Searching for the best lower bound from a fixed number of operators: two N–H σ bonds and one lone pair of oxamide with the three bonds at N5 each 8° out of plane

Oxamide (C₂H₄N₂O₂, SMILES NC(=O)C(N)=O, with its heavy atoms numbered from the left), with the three bonds at N5 each 8° out of plane. Bond lengths in Å: N5–H9, N5–H10 1.01. We keep 6 electrons in 5 localized RHF/6-31G orbitals, and freeze the other 40. Filled in the mean field: 1 = σ(N5–H9), 2 = σ(N5–H10), 3 = p(N5). Empty: 4 = σ*(N5–H9), 5 = σ*(N5–H10).

Let a_p and b_p remove an up and a down electron from orbital p, and E_pq = a_p†a_q + b_p†b_q. Then H = Σ h_pq E_pq + ½ Σ (pq|rs) (E_pq E_rs − δ_qr E_ps) is defined by these rounded integrals, with h_pq = h_qp and (pq|rs) = (qp|rs) = (rs|pq). Any others are set to zero. That can drop small repulsion integrals, apart from their mean field, which we add to h. With that and the rounding, this H is only a model of the active space. Energies are in millihartree.
h11 = −3596, h22 = −3598, h33 = −3134, h44 = −2438, h55 = −2411, h12 = −194, h13 = −55, h14 = −514, h15 = −24, h23 = −59, h24 = −18, h25 = −505, h34 = −18, h35 = −21, h45 = 6
(11|11) = 767, (11|22) = 486, (11|33) = 527, (11|44) = 682, (11|55) = 445, (22|22) = 769, (22|33) = 530, (22|44) = 451, (22|55) = 680, (33|33) = 604, (33|44) = 479, (33|55) = 476, (44|44) = 672, (44|55) = 414, (55|55) = 672
(12|12) = 24, (13|13) = 44, (14|14) = 169, (15|15) = 21, (23|23) = 44, (24|24) = 22, (25|25) = 168, (34|34) = 22, (35|35) = 21, (45|45) = 18
(11|12) = 22, (11|13) = 10, (11|14) = 57, (11|15) = −4, (11|23) = −7, (11|24) = 28, (11|25) = 123, (11|34) = 12, (11|35) = −7, (11|45) = −7, (22|12) = 23, (22|13) = −7, (22|14) = 124, (22|15) = 29, (22|23) = 12, (22|24) = −5, (22|25) = 55, (22|34) = −8, (22|35) = 12, (22|45) = −7, (33|12) = 11, (33|13) = 20, (33|14) = 126, (33|15) = −4, (33|23) = 21, (33|24) = −5, (33|25) = 124, (33|34) = 10, (33|35) = 11, (33|45) = −20, (44|12) = 12, (44|13) = 8, (44|14) = 4, (44|15) = −6, (44|24) = 22, (44|25) = 113, (44|34) = 10, (44|35) = −3, (44|45) = −9, (55|12) = 12, (55|13) = −3, (55|14) = 112, (55|15) = 23, (55|23) = 9, (55|24) = −7, (55|25) = −4, (55|34) = −4, (55|35) = 10, (55|45) = −9
(12|13) = −4, (12|14) = 13, (12|15) = 19, (12|23) = −3, (12|24) = 19, (12|25) = 13, (12|45) = 15, (13|14) = 5, (13|15) = −4, (13|23) = 19, (13|34) = 25, (13|35) = 8, (14|24) = −8, (14|25) = 55, (14|45) = −10, (15|24) = 14, (15|25) = −8, (15|45) = 16, (23|24) = −4, (23|25) = 4, (23|34) = 8, (23|35) = 25, (24|45) = 17, (25|45) = −10, (34|35) = 4

E₀ is the lowest energy of this finite-basis H for 6 electrons with total spin 0. ⟨H⟩ is linear in the moments γ_pq = ⟨E_pq⟩ and Γ(pq|rs) = ⟨E_pq E_rs⟩ − δ_qr γ_ps, the spin-free one- and two-electron reduced density matrices (RDMs). As H is real, we can take the state to be real, with γ_pq = γ_qp and Γ(pq|rs) = Γ(rs|pq) = Γ(qp|sr). Minimizing ⟨H⟩ over all values of the moments that meet a chosen set of necessary conditions is a semidefinite program, and gives a lower bound (the variational 2-RDM method, or bootstrap).

Our operators are the excitations E_pq, the triplet excitations M_pq = √6 b_p†a_q, the singlet pairs S_pq = b_q a_p + b_p a_q, the triplet pairs T_pq = √6 a_q a_p, the hole pairs S† and T†, and c_p = √2 a_p and c†. The square roots only clear fractions. Averaging a state over all directions of its spin leaves γ and Γ unchanged, so we always do so, for trial states too. Then γ and Γ determine the averages of our operators' products. Normal ordering gives
⟨E_pq†E_rs⟩ = δ_pr γ_qs + Γ(qp|rs)
⟨S_pq†S_rs⟩ = Γ(pr|qs) + Γ(ps|qr)
For holes, add 2δ_pq w_rs + 2δ_rs w_pq − δ_ps w_rq − δ_rq w_ps to each Γ(pq|rs), where w = δ − γ.

The N-representability conditions that we impose are:
- Sum rules, two for the number of electrons and one for the total spin: Σ γ_pp = 6, Σ_r Γ(pq|rr) = 5γ_pq and Σ_r Γ(pr|rq) = −γ_pq.
- Box bounds: 0 ≤ γ_pp ≤ 2, 0 ≤ Γ(pp|qq) ≤ 4, and any other γ is within ±1 and Γ within ±2.
- ⟨A†A⟩ ≥ 0 for each single operator A above.
- The square O†O has ⟨O†O⟩ ≥ 0 for every real combination O of the operators in a chosen basis, so that their moment matrix ⟨A†B⟩ is positive semidefinite. It has a block for each type of operator, and the constant 1 counts as type E. Complete blocks give the P (S, T), Q (S†, T†) and G (E, M) conditions.

This H is small enough to diagonalize, so we do that first. To make a trial state, we take the main kets of the exact lowest state, and optimize and round their amplitudes. This trial state, which we don't normalize, gives an upper bound. In its kets, pq creates the singlet pair a_p†b_q† + a_q†b_p†, and pp creates a_p†b_p†.
ψ = 500|11 22 33⟩ − 43|11 33 55⟩ − 43|22 33 44⟩ − 11|14 25 33⟩ − 6|11 22 44⟩ − 5|11 22 55⟩ − 5|12 33 44⟩ − 5|12 33 55⟩ − 5|15 24 33⟩ − 4|11 33 44⟩ − 4|22 33 55⟩ + 4|33 44 55⟩ − 2|11 25 33⟩
Its energy is U ≈ −12601.720, and its correlation energy, counted from its first ket, is 34. The orbitals hold 1.98, 1.98, 2.00, 0.02 and 0.02 electrons. By the gap we mean U minus the lower bound, and by a gain or loss a rise or fall of the lower bound. We also solve with complete blocks beforehand, and use that bound and E₀ to judge our progress and decide when to stop.

We start with the operators that come nearest to annihilating ψ, those whose ⟨A†A⟩ in ψ is under 0.5 times its average over all states with this number and spin:
Block E: all but the constant, E11, E22, E33, E41, E42, E43, E51, E52 and E53
Block M: all but M41, M42, M43, M51, M52 and M53
Block S: all but S11, S12, S13, S22, S23 and S33
Block S†: all but S44†, S45† and S55†
Block T: all but T12, T13 and T23
Block T†: all but T45†
Block c: c4, c5
Block c†: c1†, c2†, c3†
The bound is then −13780.

We may add 13 operators, and want the smallest gap. We first choose them greedily. At each step we look for single operators or small groups that would rule out the current minimizer, and shortlist them, mainly by cheap estimates that use ψ. We try each candidate by solving again, and keep the one that raises the bound most per operator. Those that we show or work through are picked afterwards: the winner, and a sample that favours large gains and violations. Choices are made before rounding, and ties or very near ties are broken arbitrarily. Gains, losses and computed bounds follow from the rounded gaps, so a very small gain or loss shows as zero. Moments, matrix entries, weights and other diagnostics are each rounded from unrounded values, so they can disagree in the last digits, or show as zero when small. Numbers are computed in floating point unless they are called proved. Proved bounds are rounded outwards, and the windows between them come from the printed numbers, as do percentages. By the minimizer we mean the optimal moments, taken near their analytic centre if they aren't unique.

The dual solution is a certificate: it writes ⟨H⟩ as the bound plus nonnegative terms, such as weighted squares. A term's slack is its value in ψ, so the slacks add up to the gap and show where the bound, or ψ, falls short. In a tight certificate, an operator's square can therefore have a large weight only if the operator nearly annihilates ψ. A certificate's split into squares isn't unique, so squares that we quote in different places can come from different splits. In tables, O combines the new operators, and perhaps some already in the basis, so that its square has a negative average at the minimizer.

Step 1. The gap is 1178. We try 39 candidates, and show 6.
Terms with most slack, taking at most one from each block: 169(2 + Γ(14|14)) has 309; 168(2 + Γ(25|25)) has 307; 110(2 + Γ(14|25)) has 213.
The off-diagonal moments that lower the minimizer's energy most, relative to ψ, are γ14 = 1 (0.00 in ψ; coefficient −1028 in ⟨H⟩, counting every term with this moment), Γ(14|14) = −2 (−0.17 in ψ; coefficient 169 in ⟨H⟩) and Γ(25|25) = −2 (−0.17 in ψ; coefficient 168 in ⟨H⟩).
add | O | ⟨O†O⟩ | in ψ | gain
E41 | E14 − E24 + E41 | −6.0 | 1.6 | 564
E52 | E14 − E15 + E52 | −6.0 | 1.8 | 559
M41 | M14 − M24 − M41 | −18 | 4.9 | 447
M52 | M14 − M15 − M52 | −18 | 5.8 | 441
S11 | S11 + S44 + S55 | −12 | 3.3 | 365
S12 | S12 − 0.8 S44 + 0.8 S45 | −11 | 1.8 | 183
We keep E41, which moves an electron from σ(N5–H9) to σ*(N5–H9). To see why E14 and E41 go together, note that E14|22 33 44⟩ = E41|11 22 33⟩. These kets have amplitudes −43 and 500 in ψ, so they cancel in E14 + 0.086 E41. Its square averages to 0.0025 in ψ, against 0.017 for E14 alone. The new certificate has E41 in the square of E14 + 0.65 E25 + 0.21 E41 − 0.09 E24 + …, with weight 405, and its cross terms with E41 supply all of the coefficient 169 of Γ(14|14) in ⟨H⟩.

Step 2. The gap is 614. We try 28 candidates, and show 7.
Slack in each block or other part of the certificate, leaving out any that rounds to zero: box bounds 582, E 18, M 4, S 3, S† 6, T† 1.
Terms with most slack: 168(2 + Γ(25|25)) has 307.
Off the diagonal, the energy is lowered most by Γ(25|25) = −2 (−0.17 in ψ; coefficient 168 in ⟨H⟩), Γ(15|24) = −2 (0.00 in ψ; coefficient 28 in ⟨H⟩) and Γ(24|24) = −2 (−0.02 in ψ; coefficient 22 in ⟨H⟩).
The minimizer has Γ(15|25) = 2 (0.02 in ψ; coefficient −16 in ⟨H⟩), γ22 = 1.99, γ55 = 0.01, Γ(15|51) = −0.01 and Γ(25|52) = 0.01. For O = E15 − 0.6 E52,
⟨O†O⟩ = [γ55 + Γ(15|51)] + 0.36[γ22 + Γ(25|52)] − 1.2Γ(15|25) = 0.00 + 0.72 − 2.40 = −1.68, against 0.69 in ψ.
Adding E52 would constrain Γ(25|25) and Γ(15|25), whose box-bound terms have slack 307 + 32 = 339. It gains 345.
Other candidates:
add | O | ⟨O†O⟩ | in ψ | gain
E42, E51, E52 | E15 + 0.4 E42 + 0.4 E51 − 0.4 E52 | −3.9 | 0.92 | 480
E51 | E15 + E24 + E51 | −6.0 | 1.9 | 128
M52 | M15 − M25 + M52 | −18 | 4.9 | 386
S22 | S55 + 0.6 S22 | −3.4 | 1.0 | 350
S55† | S12† − S33† − S55† | −12 | 3.8 | 422
T45† | T12† − 0.3 T45† | −0.57 | 0.58 | 46
We keep S55†, which puts a singlet pair into σ*(N5–H10). Note that S22†|11 33 55⟩ = S55†|11 22 33⟩. These kets have amplitudes −43 and 500 in ψ, so they cancel in S22† + 0.086 S55†. Its square averages to 0.00026 in ψ, against 0.030 for S22† alone. The new certificate has S55† in the square of S22† + 0.15 S55† + 0.13 S11† + 0.13 S33† + …, with weight 289, and its cross terms with S55† supply all of the coefficient 168 of Γ(25|25) in ⟨H⟩.

Step 3. The gap is 191.7. We try 25 candidates, and show 9.
Terms with most slack: 28(2 + Γ(15|24)) has 56; 22(2 + Γ(24|24)) has 44; 22(2 + Γ(34|34)) has 43.
Off the diagonal, the energy is lowered most by Γ(15|24) = −2 (0.00 in ψ; coefficient 28 in ⟨H⟩), Γ(24|24) = −2 (−0.02 in ψ; coefficient 22 in ⟨H⟩) and Γ(34|34) = −2 (−0.02 in ψ; coefficient 22 in ⟨H⟩).
The minimizer has Γ(34|35) = −2 (0.00 in ψ; coefficient 8 in ⟨H⟩), γ33 = 2.00, γ44 = 0.03, γ55 = 0.04, Γ(33|33) = 2.00, Γ(44|55) = 0.01 and Γ(45|54) = 0.00. For O = S33† + 0.8 S45†,
⟨O†O⟩ = [4 − 4γ33 + 2Γ(33|33)] + 0.64[2 − γ44 − γ55 + Γ(44|55) + Γ(45|54)] + 3.2Γ(34|35) = 0.00 + 1.24 − 6.40 = −5.16, against 1.3 in ψ.
Adding S45† would constrain Γ(15|24) and Γ(34|35), whose box-bound terms have slack 56 + 16 = 72. It gains 75.9.
Other candidates:
add | O | ⟨O†O⟩ | in ψ | gain
E42 | E24 + 0.6 E42 | −1.7 | 0.69 | 95.9
M41 | M25 − 0.5 M41 | −2.7 | 1.5 | 59.1
M42 | M24 − 0.6 M42 | −5.1 | 2.1 | 101.2
M43 | M35 − 0.6 M43 | −5.1 | 2.1 | 58.8
M52 | M14 − 0.5 M52 | −2.8 | 1.5 | 56.9
S12 | S45 + 0.7 S12 | −2.2 | 0.88 | 57.4
S44† | S33† + 0.6 S44† | −3.4 | 1.4 | 95.3
T12 | T45 − 0.3 T12 | −0.50 | 0.58 | 37.4
We keep M42, which moves an electron from σ(N5–H10) to σ*(N5–H9) and flips its spin. The new certificate has M42 in the square of M15 + 0.26 M24 + 0.13 M55 − 0.11 M42 + …, with weight 125, and its cross terms with M42 supply all of the coefficient 28 of Γ(15|24) in ⟨H⟩.

Step 4. The gap is 90.5. We try 23 candidates.
Terms with most slack: 22(2 + Γ(34|34)) has 43; 8.0(2 + Γ(34|35)) has 16.
Off the diagonal, the energy is lowered most by Γ(34|34) = −2 (−0.02 in ψ; coefficient 22 in ⟨H⟩), Γ(14|14) = −0.34 (−0.17 in ψ; coefficient 169 in ⟨H⟩) and Γ(34|35) = −2 (0.00 in ψ; coefficient 8 in ⟨H⟩).
As a check, we then solve for each operator not yet in block E, with these gains: the constant → 0.1; E11 → 0.1; E22 → 0.1; E33 → 0.1; E42 → 1.4; E43 → 58.2; E51 → 1.4; E52 → 4.0; E53 → 15.7.
And for each not yet in block M: M41 → 10.7; M43 → 58.4; M51 → 2.8; M52 → 2.3; M53 → 15.8.
And for each not yet in block S: S11 → 11.1; S12 → 1.4; S13 → 0.0; S22 → 1.6; S23 → 0.0; S33 → 58.4.
And for each not yet in block S†: S44† → 54.0; S45† → 18.0.
The same check in block T† gives only gains that round to zero.
The best of these is also the best of our candidates. We keep M43, which moves an electron from p(N5) to σ*(N5–H9) and flips its spin. The new certificate has M43 in the square of M34 + 0.36 M35 − 0.09 M32 − 0.05 M43 + …, with weight 76, and its cross terms with M43 supply all of the coefficient 22 of Γ(34|34) in ⟨H⟩.

Steps 5 to 12, showing only what we keep:
step | gap | add | O | ⟨O†O⟩ | in ψ | gain
5 | 32.1 | S44† | S11† + 0.2 S44† | −0.10 | 0.052 | 11.3
6 | 20.75 | E52 | E25 + 0.9 E14 + 0.2 E41 + 0.2 E52 | −0.082 | 0.031 | 6.09
7 | 14.66 | S45† | S12† + 0.3 S45† | −0.14 | 0.14 | 7.58
8 | 7.08 | S11 | S44 + 0.1 S11 | −0.029 | 0.0024 | 2.26
9 | 4.82 | S22 | S55 − 0.5 S25 + 0.1 S22 | −0.011 | 0.0031 | 0.97
10 | 3.85 | M41, M52 | M14 + M25 − 0.1 M41 − 0.1 M52 | −0.076 | 0.0014 | 1.20
11 | 2.653 | E33 | E25 + 0.9 E14 + 0.13 E41 + 0.13 E52 + 0.03 E33 | −0.0022 | 0.0044 | 0.214
12 | 2.439 | S12 | S55 + 0.9 S44 + 0.1 S11 + 0.1 S22 − 0.05 S12 | −0.0046 | 0.0030 | 0.252

With 13 operators added, the bound is −12603.907 and the gap is 2.187.

Later choices can make earlier ones redundant, so we next try swaps. We take out each of the added operators in turn, try up to 20 likely others in its place, and list the best of them. For up to seven rounds we make the best swap, unless it gains very little. After the first round, a table may show only the best swap and a random sample of the others.

Swap 1. The gap is 2.187.
take out | gap without it | put in | gap then
E33 | 2.485 | E11 | 2.187
E41 | 15.47 | S33 | 15.34
E52 | 15.30 | S33 | 15.16
M41 | 3.16 | S33 | 2.966
M42 | 2.202 | S33 | 2.011
M43 | 2.194 | S33 | 2.001
M52 | 3.14 | S33 | 2.945
S11 | 3.20 | E11 | 2.883
S12 | 2.439 | S33 | 2.229
S22 | 3.22 | E22 | 2.944
S44† | 3.92 | S33 | 3.06
S45† | 2.503 | S33 | 2.175
S55† | 44.8 | S33 | 3.36
We swap M43 for S33.

Swap 2. The gap is 2.001.
Terms with most slack: the square of E45 − E54 − 0.97 E21 + 0.95 E12 + … with weight 32 has 0.6; the square of T14† − 0.92 T25† + 0.1 T24† − 0.1 T15† + … with weight 99 has 0.31.
take out | gap without it | put in | gap then
M42 | 2.017 | E42 | 1.897
S12 | 2.240 | E51 | 2.053
S22 | 3.00 | E22 | 2.723
S33 | 2.194 | E51 | 2.072
S44† | 3.22 | E11 | 3.04
Without M42, the minimizer has Γ(14|14) = −0.177 (−0.170 in ψ; coefficient 169 in ⟨H⟩) and Γ(14|25) = −0.076 (−0.067 in ψ; coefficient 110 in ⟨H⟩). For A = E14, B = E41, C = E52 and D = E42,
⟨A†A⟩ = γ44 + Γ(14|41) = 0.01872
⟨A†B⟩ = Γ(14|14) = −0.17709, ⟨B†B⟩ = γ11 + Γ(14|41) = 1.982
⟨A†C⟩ = Γ(14|25) = −0.0762, ⟨B†C⟩ = Γ(14|52) = 0.014, ⟨C†C⟩ = γ22 + Γ(25|52) = 1.982
⟨A†D⟩ = Γ(14|24) = 0.0233, ⟨B†D⟩ = γ12 + Γ(14|42) = 0.002, ⟨C†D⟩ = Γ(24|52) = 0.00, ⟨D†D⟩ = γ22 + Γ(24|42) = 1.96
So O = A + 0.09B + 0.04C − 0.01D has ⟨O†O⟩ = −0.00020, against 0.00019 in ψ.
We swap M42 for E42.

Swap 3. The gap is 1.897.
Slack by part: E 0.96, M 0.15, S 0.22, S† 0.20, T† 0.37.
take out | gap without it | put in | gap then
E33 | 2.234 | E22 | 1.897
E41 | 15.35 | E51 | 15.28
E42 | 2.017 | E51 | 1.900
E52 | 15.16 | M42 | 15.11
M41 | 2.936 | T45† | 2.839
M52 | 2.958 | T45† | 2.848
S11 | 3.06 | E11 | 2.594
S12 | 2.144 | E51 | 1.937
S22 | 3.11 | E22 | 2.683
S33 | 2.084 | E51 | 1.946
S44† | 3.41 | E11 | 3.03
S45† | 2.155 | E11 | 2.047
S55† | 3.39 | E22 | 3.01
These swaps would gain very little, if anything, so we stop.

A greedy search favours the blocks that it has already opened. So for each block that lacks more than 5 operators at the start, we also try filling it first, and using the others only once it stops gaining. In both stages we undo any last steps that gain little per operator. These are the operators picked, with the gap after each:
Block E first: E41 → 614; E52 → 268.6; E42 → 174.9; E43 → 116.2; E51 → 75.0; E53 → 34.7; E11 and E22 → 32.5; S44† → 17.88; S55† → 5.23; M41 and M52 → 2.122; S22 → 1.794.
Block M first: M41 → 731; M52 → 387; M42 → 187.5; M43 → 129.2; M51 → 80.2; M53 → 39.1; E41 → 20.40; E52 → 12.51; S44† → 8.26; S11 → 4.99; S55† → 3.46; E11 and E22 → 1.943.
Block S first: S22 → 813; S11 → 450; S12 → 278.1; S33 → 175.0; E41 → 21.73; E52 → 8.28; S55† → 5.14; S44† → 3.67; M41 and M52 → 2.470; E11 → 2.241; E22 → 1.828; S45† → 1.517.
We also try a beam search, with a tighter shortlist. It extends each basis by only its most promising candidates, and keeps the best four such bases of each size, counting those with equal gaps as one. It picks these, with the gap after each: E41 → 614; S55† → 191.7; M42 → 90.5; M43 → 32.1; S44† → 20.75; E52 → 14.66; S45† → 7.08; S11 → 4.82; S22 → 3.85; M41 and M52 → 2.653; E22 → 2.442; E11 → 1.628.

We can also work downwards, by completing blocks and then repeatedly dropping the new operators that the certificate needs least, until few enough are left:
blocks completed | new operators | gap with them all | left after pruning | gap
all | 34 | 1.092 | E11, E22, E41, E42, E51, E52, M41, M52, S11, S22, S33, S44†, S55† | 1.600

The best choice that we kept is E11, E22, E41, E52, M41, M52, S11, S12, S22, S33, S44†, S45† and S55†, with a gap of 1.517 against the greedy 2.187. It has 10 operators in common with the greedy choice.

Completing every block, which gives all of P, Q and G, would leave a gap of 1.092. Adding the T1 and T2 conditions as well, ⟨O†O + OO†⟩ ≥ 0 for every cubic O, would leave 0.150.

The sum-of-squares certificate for the conditions that we chose, rounded to rational numbers and verified in exact arithmetic, proves E₀ ≥ −12603.237. These are some of its main squares:
weight | operator | slack
479 | E14 + 0.17 E25 + 0.1 E41 − 0.06 E24 + … | 0.19
464 | E25 + 0.09 E52 − 0.08 E15 + 0.05 E24 + … | 0.16
84 | E22 − E11 + 0.91 E55 − 0.9 E44 + … | 0.46
63 | S44 + 0.28 S55 − 0.14 S14 + 0.11 S25 + … | 0.02
55 | S22† + 0.53 S11† + 0.25 S25† − 0.22 S12† + … | 0.03
45 | M14 + 0.86 M25 + 0.14 M24 + 0.14 M15 + … | 0.03
Since E14 puts an electron into the nearly full σ(N5–H9), it nearly annihilates ψ, and its square averages to only 0.017 there.
Note that E25|11 33 55⟩ = E52|11 22 33⟩. These kets have amplitudes −43 and 500 in ψ, so they cancel in E25 + 0.086 E52. Its square averages to 0.0026 in ψ, against 0.017 for E25 alone.
The sum E22 + E55 counts the electrons in σ(N5–H10) and σ*(N5–H10) together, and that number fluctuates much less than its parts: its variance is 0.0013 in ψ, against 0.031 for E22 alone.

With the trial state, we have proved −12603.237 ≤ E₀ ≤ −12601.720, a window of 1.517, or 4.5% of ψ's correlation energy. Our earlier diagonalization gave E₀ ≈ −12601.870, so the lower bound is off by 1.367 and the upper by 0.150.